Two bosons in a triple well, in one dimension

Two bosons (ħ = m = 1) move in the continuum on the whole line, in the potential v(x) = −4/cosh²(x + 2) − 4.5/cosh²(x) − 4/cosh²(x − 2). They have the softened dipolar repulsion w(r) = 2/(r² + 0.5625)^(3/2). E is the lowest level, and E′ the second level.

Bounds, including those on v, orbital energies and Onsager's cost, are rounded outwards (lower ones down, upper ones up). Tabulated gaps come from the printed numbers.

Cutting the line at ±6 with Neumann conditions can only lower E, and v ≥ −0.006 outside. With one or two particles out there, their repulsion dropped and the rest bounded as below, the energy is at least −4.174 − 0.006 = −4.180 or −2 × 0.006 = −0.012. So a lower bound for |x| < 6 holds on the whole line, up to −4.180.

Inside the cuts, orbitals 1 to 4 have energies of at least −4.174, −3.477, −3.096, −2.026. Dropping w gives E ≥ −2 × 4.174 = −8.348.

Onsager: w is positive definite, so the two particles with countercharges 0.4, 0.6 and 0.4 at −2, 0 and 2 have energy ≥ 0, self-terms included. In place of their repulsion, v gains 0.4w(|x + 2|) + 0.6w(|x|) + 0.4w(|x − 2|), at a cost of ½(2 + 0.4² + 0.6² + 0.4²)w(0) + 0.48w(2) + 0.16w(4) ≤ 6.456. The new levels inside the cuts give E ≥ −2 × 2.334 − 6.456 = −11.124, worse than dropping w.

A preliminary trial state gives E ≤ −7.37. Bazley's inequality w ≥ P[P(w + c)⁻¹P]⁻¹P − c holds for any projection P and shift c > 0. If P keeps the orbital products with energy under the cutoff −7.37 + c, all others stay at or above −7.37, and a finite matrix gives the bound. For the orbitals (1,1) alone, ⟨w⟩ ≈ 2.089 would become 1/0.5287 − 0.7 ≈ 1.191 at c = 0.7. The cutoff −6.67 keeps (1,1), (1,2), (1,3) and (2,2), where 1/(w + 0.7) ≈ [[0.529, 0, −0.238, −0.152], [0, 0.715, 0, 0], [−0.238, 0, 0.813, 0.275], [−0.152, 0, 0.275, 0.852]]. From unrounded entries and orbital energies, H becomes [[−6.836, 0, 0.578, 0.207], [0, −6.952, 0, 0], [0.578, 0, −6.437, −0.392], [0.207, 0, −0.392, −6.317]], which gives −7.398. The best trial state's main configurations in the first eight orbitals have these uncertified weights.
orbitals | energy | in that matrix's lowest state | in the best trial state
(1,1) | −2 × 4.174 = −8.348 | 0.5350 | 0.4828
(1,3) | −4.174 − 3.096 = −7.270 | 0.3413 | 0.3599
(2,2) | −2 × 3.477 = −6.954 | 0.1237 | 0.1492
(2,4) | −3.477 − 2.026 = −5.503 | left out | 0.0045
(3,3) | −2 × 3.096 = −6.192 | left out | 0.0025
(4,4) | −2 × 2.026 = −4.052 | left out | 0.0005
all others | – | under 0.0005 | 0.0006

Rayleigh–Ritz with walls at ±6 gives upper bounds, and gaps are relative to w's effect, 0.970.
c | cutoff | Neumann states | lower | upper | gap | time
0.7 | −6.67 | 4 | −7.398 | −7.356 | 4.3% | 20 ms
3 | −4.37 | 12 | −7.3791 | −7.3742 | 0.51% | 30 ms
5 | −2.37 | 30 | −7.37835 | −7.37763 | 0.074% | 30 ms
10 | 2.63 | 89 | −7.378190 | −7.378123 | 0.0069% | 40 ms
30 | 22.63 | 331 | −7.3781758 | −7.3781738 | 0.00021% | 0.15 s
So −7.3781758 ≤ E ≤ −7.3781738. Even without w, the enclosures of the orbital energies would leave a gap of 9.3×10⁻⁷. Removing one particle leaves one particle in [−4.17357, −4.17356], costing 3.2046038 to 3.2046158.

The same method encloses the other states.
state | bound without w (inside the cuts) | main orbitals and weight | lower | upper | minus E
second level | −7.651 | (1,2), 76% | −6.9574681 | −6.9574659 | [0.4207057, 0.4207099]
third level | −7.270 | (2,2), 43% | −6.4064939 | −6.4064903 | [0.9716799, 0.9716855]

Other repulsions give:
w | E | E′ − E
0.2/(r² + 0.5625)^(3/2) | [−8.15114, −8.15113] | [0.62611, 0.62613]
0.5/(r² + 0.5625)^(3/2) | [−7.90958, −7.90956] | [0.53539, 0.53543]
1/(r² + 0.5625)^(3/2) | [−7.64022, −7.64020] | [0.44827, 0.44830]
3/(r² + 0.5625)^(3/2) | [−7.23906, −7.23905] | [0.44427, 0.44430]